Casimir bounds for a Heisenberg magnet in a field on an infinite decorated chain of four sites per cell

Site i has spin sᵢ and spin vector Sᵢ (ħ = 1). H is the sum of h over all shifts of the site numbers by multiples of 4. Enclose the ground-state energy per cell, e₀, for
  h = 3S₁·S₂ + 2S₁·S₆ + 3S₂·S₄ + 2S₂·S₅ + 2S₃·S₄ + S₃·S₇ − 8(S₁ᶻ + S₂ᶻ + S₃ᶻ + S₄ᶻ), with all spins 1

Bounds are rounded outwards (lower ones down, upper ones up). Percentages come from the rounded numbers as printed.

Giving each term its own lowest eigenvalue, e₀ ≥ −58. Larger blocks can do better, and the addition of angular momenta solves some of them. Translates of a term count as the same term.

If the spins of two groups of sites add up to p ≥ q, the scalar product of their spin vectors is at least −q(p + 1). Two groups of sites whose spins add up to p and q have, at total spin S, a scalar product of at least [S(S+1) − p(p+1) − q(q+1)]/2. When a block's field μ equals one of its allowed values of S, S(S+1)/2 − μS is least there. Allowing single bonds to take shares of the field, write h as the sum of the left sides in
  3(−S₁ᶻ) ≥ −3
  −S₄ᶻ ≥ −1
  2S₅·S₂ ≥ −2·1·2 = −4
  3[S₁·S₂ − (S₁ + S₂)ᶻ] ≥ 3[(2 − 2·2)/2 − 1] = −6
  2[S₁·S₆ − (S₁ + S₆)ᶻ] ≥ 2[(2 − 2·2)/2 − 1] = −4
  3[S₂·S₄ − (S₂ + S₄)ᶻ] ≥ −6
  S₇·S₃ − 2(S₃ + S₇)ᶻ ≥ (6 − 2·2)/2 − 4 = −3
  2[S₃·S₄ − 2(S₃ + S₄)ᶻ] ≥ 2[(6 − 2·2)/2 − 4] = −6
The shared terms add up: −3 − 3 − 2 = −8 for S₁ᶻ; −1 − 3 − 2·2 = −8 for S₄ᶻ; −3 − 2 − 3 = −8 for S₂ᶻ; −1·4 − 2·2 = −8 for S₃ᶻ. So e₀ ≥ −33.

Allowing stars (a site with some of its neighbours), write h as the sum of the left sides in
  S₅·S₂ − (S₂ + S₅)ᶻ ≥ (2 − 2·2)/2 − 1 = −2
  S₁·S₂ − (S₁ + S₂)ᶻ ≥ −2
  S₁·S₆ − (S₁ + S₆)ᶻ ≥ −2
  S₂·S₄ − (S₂ + S₄)ᶻ ≥ −2
  S₇·S₃ − 2(S₃ + S₇)ᶻ ≥ −3
  2[S₃·S₄ − 2(S₃ + S₄)ᶻ] ≥ −6
  (1/2)[S₆·(S₁ + S₉) − 2(S₁ + S₆ + S₉)ᶻ] ≥ (1/2)[(6 − 2 − 6)/2 − 4] = −5/2
  (3/2)[S₂·(S₁ + S₄) − 2(S₁ + S₂ + S₄)ᶻ] ≥ (3/2)[(6 − 2 − 6)/2 − 4] = −15/2
  (1/2)S₆·(S₁ + S₅ + S₈ + S₉) ≥ −(1/2)·1·5 = −5/2
Here 1 + 1/2 + 1/2 = 2 for S₂·S₅, S₁·S₆; −1 − 1 − 1 − (1/2)·4 − (3/2)·2 = −8 for S₁ᶻ; −1 − 1 − 1 − 1 − (1/2)·2 − (3/2)·2 = −8 for S₂ᶻ; 1 + 3/2 + 1/2 = 3 for S₁·S₂, S₂·S₄; −1 − 2·2 − (3/2)·2 = −8 for S₄ᶻ; −1·4 − 2·2 = −8 for S₃ᶻ. So e₀ ≥ −59/2 = −29.5.

Allowing bipartite blocks (two groups with every bond between them), write h as the sum of the left sides in
  S₂·S₄ − (S₂ + S₄)ᶻ ≥ −2
  S₇·S₃ − 2(S₃ + S₇)ᶻ ≥ −3
  2[S₃·S₄ − 2(S₃ + S₄)ᶻ] ≥ −6
  (1/2)[S₆·(S₁ + S₅) − 2(S₁ + S₅ + S₆)ᶻ] ≥ −5/2
  (1/4)[S₆·(S₁ + S₈) − 2(S₁ + S₆ + S₈)ᶻ] ≥ (1/4)[(6 − 2 − 6)/2 − 4] = −5/4
  (1/2)[S₂·(S₁ + S₄) − 2(S₁ + S₂ + S₄)ᶻ] ≥ −5/2
  (3/4)[S₂·(S₄ + S₅) − 2(S₂ + S₄ + S₅)ᶻ] ≥ (3/4)[(6 − 2 − 6)/2 − 4] = −15/4
  (1/2)S₆·(S₁ + S₅ + S₈ + S₉) ≥ −5/2
  (3/4)[(S₁ + S₅)·(S₂ + S₆) − 2(S₁ + S₂ + S₅ + S₆)ᶻ] ≥ (3/4)[(6 − 2·6)/2 − 4] = −21/4
Here 1 + 1/4 + 1/2 + 3/4 + 1/2 = 3 for S₂·S₄; −1 − (1/2)·2 − (1/4)·2 − (1/2)·2 − (3/4)·2 − (3/4)·4 = −8 for S₂ᶻ; −1 − 2·2 − (1/4)·2 − (1/2)·2 − (3/4)·2 = −8 for S₄ᶻ; −1·4 − 2·2 = −8 for S₃ᶻ; 1/2 + 1/4 + 1/2 + 3/4 = 2 for S₁·S₆; 1/2 + 1/2 + 1/2 + (3/4)·2 = 3 for S₁·S₂; −(1/2)·4 − (1/4)·2 − (1/2)·2 − (3/4)·2 − (3/4)·4 = −8 for S₁ᶻ; 3/4 + 1/2 + 3/4 = 2 for S₂·S₅. So e₀ ≥ −115/4 = −28.75.

For an upper bound, take the state, repeated every eight sites, with
  S₅ + S₈ + S₉ + S₁₂ (spin 4) and S₆ + S₁₀ (spin 2) coupled to spin 3 up, with scalar product −7 and ⟨S₅ᶻ⟩ = ⟨S₈ᶻ⟩ = ⟨S₉ᶻ⟩ = ⟨S₁₂ᶻ⟩ = 13/16, ⟨S₆ᶻ⟩ = ⟨S₁₀ᶻ⟩ = −1/8
  S₃ᶻ = S₇ᶻ = 1
In a group of sites at its largest spin p, Sᵢ acts as sᵢ/p times the group's spin, and an inner bond gives sᵢsⱼ. The moments follow from a rule: if spins p and q are coupled to total spin S with Sᶻ = S, the first has the mean z component [S(S+1) + p(p+1) − q(q+1)]/(2S + 2). A bond between separate factors of the state gives ⟨Sᵢᶻ⟩⟨Sⱼᶻ⟩. Two cells give e₀ ≤ [3·(−7/8) + 2·(13/16)·(−1/8) + 3·(−7/8) + 2·(−1/8)·(13/16) + 2·(13/16) + 1 + 3·(−7/8) + 2·(−7/8) + 3·(−7/8) + 2·(−7/8) + 2·(13/16) + 1 − 8·5]/2 = −1573/64 ≤ −24.5781.

Hence −28.75 ≤ e₀ ≤ −24.5781, a gap of 17% of the trial energy's depth below the spectrum's mean (at 0).